Which solvable potential comes closest to the Pöschl–Teller well?

In the continuum in three dimensions, H = −∇² + V(r) (ħ = 1, mass ½), with V(r) = −110 sech²(r). With n radial nodes, bound the levels (n = 0, ℓ = 1), (n = 0, ℓ = 2) and (n = 1, ℓ = 1) by pointwise comparison with solvable potentials. Errors, in brackets, are relative to the binding energy.

Bounds are rounded outwards (lower ones down, upper ones up). Errors and the gap come from the printed numbers.

Let U be V plus the centrifugal term. If U − W ≥ c everywhere, min–max puts each level above c plus W's level, and U − W ≤ c puts it below. Each c is proved in interval arithmetic, for rounded parameters. Only some of the forms tried are listed. On each side the last is the best, leaving aside any that barely improves on a simpler one. Errors are measured from the middle of the node count's interval.

For n = 0, ℓ = 1, U = −110 sech²(r) + 2/r², and a validated node count gives −63.37164 < E < −63.37163.
- The Coulomb form, W = s(s − 1)/r² − b/r, has the level −b²/(2n + 2s)². With s = 2 and b = 17.1: W = 2/r² − 17.1/r and U − W ≥ −52.5, tightest at r ≈ 0.47. Adding −(17.1/4)² ≈ −18.28 gives E ≥ −70.8 (12%).
- The Pöschl–Teller form, W = α²s(s − 1)/sinh²(αr) − α²b(b + 1) sech²(αr), has the level −α²(b − s − 2n)² if b > s + 2n. With α = 1, s = 1.99 and b = 9.95: W = 1.9701/sinh²(r) − 108.9525 sech²(r) and U − W ≥ −0.0827, tightest at r ≈ 0.46. Adding −(1·7.96)² ≈ −63.3616 gives E ≥ −63.445 (0.12%).
- From below, the search found no gain from moving s away from 2 in the Coulomb form.
- The oscillator form, W = s(s − 1)/r² + b²r², has the level b(4n + 2s + 1). With s = 2 and b = 8.72: W = 2/r² + 76.0384r² and U − W ≤ −105.43, tightest at r ≈ 0.54. Adding 8.72·5 ≈ 43.60 gives E ≤ −61.8 (2.5%).
- Pöschl–Teller, with α = 1, s = 2 and b = 9.99: W = 2/sinh²(r) − 109.7901 sech²(r) and U − W ≤ 0.47286, tightest at r ≈ 0.70. Adding −(1·7.99)² ≈ −63.84010 gives E ≤ −63.3672 (0.0070%).
- From above, the search found no gain from moving s away from 2 in the oscillator form.
The gap is 0.12%. This is how far the two best curves lie from U:
r | 0.21 | 0.34 | 0.51 | 0.71 | 0.94
probability inside r | 2% | 15% | 50% | 85% | 98%
Pöschl–Teller, below | 0.409 | 0.048 | 0.005 | 0.081 | 0.190
Pöschl–Teller, above | 0.013 | 0.009 | 0.003 | 7×10⁻⁶ | 0.006

For n = 0, ℓ = 2, U = −110 sech²(r) + 6/r², and a validated node count gives −47.17194 < E < −47.17193.
- Coulomb, with s = 3 and b = 30.1: W = 6/r² − 30.1/r and U − W ≥ −28.11, tightest at r ≈ 0.60. Adding −(30.1/6)² ≈ −25.17 gives E ≥ −53.3 (13%).
- Pöschl–Teller, with α = 1, s = 2.97 and b = 9.85: W = 5.8509/sinh²(r) − 106.8725 sech²(r) and U − W ≥ −0.015, tightest at r ≈ 0.53 and ∞. Adding −(1·6.88)² ≈ −47.334 gives E ≥ −47.35 (0.38%).
- Oscillator, with s = 3 and b = 8.01: W = 6/r² + 64.1601r² and U − W ≤ −101.15, tightest at r ≈ 0.66. Adding 8.01·7 ≈ 56.07 gives E ≤ −45.0 (4.6%).
- Pöschl–Teller, with α = 1, s = 3 and b = 9.97: W = 6/sinh²(r) − 109.3709 sech²(r) and U − W ≤ 1.41895, tightest at r ≈ 0.70. Adding −(1·6.97)² ≈ −48.58090 gives E ≤ −47.1619 (0.021%).

For n = 1, ℓ = 1, U = −110 sech²(r) + 2/r², and a validated node count gives −35.41717 < E < −35.41716.
- Coulomb, with s = 2 and b = 30.1: W = 2/r² − 30.1/r and U − W ≥ −28.11, tightest at r ≈ 0.60. Adding −(30.1/6)² ≈ −25.17 gives E ≥ −53.3 (50%).
- Pöschl–Teller, with α = 1, s = 1.99 and b = 9.95: W = 1.9701/sinh²(r) − 108.9525 sech²(r) and U − W ≥ −0.083, tightest at r ≈ 0.46. Adding −(1·5.96)² ≈ −35.522 gives E ≥ −35.61 (0.54%).
- Oscillator, with s = 2 and b = 7.19: W = 2/r² + 51.6961r² and U − W ≤ −94.57, tightest at r ≈ 0.79. Adding 7.19·9 ≈ 64.71 gives E ≤ −29.8 (16%).
- Pöschl–Teller, with α = 1, s = 2 and b = 9.99: W = 2/sinh²(r) − 109.7901 sech²(r) and U − W ≤ 0.47286, tightest at r ≈ 0.70. Adding −(1·5.99)² ≈ −35.88010 gives E ≤ −35.4072 (0.028%).

By these comparisons, the step from (n = 0, ℓ = 2) up to (n = 1, ℓ = 1) is between 11.55 and 11.95, which proves their order.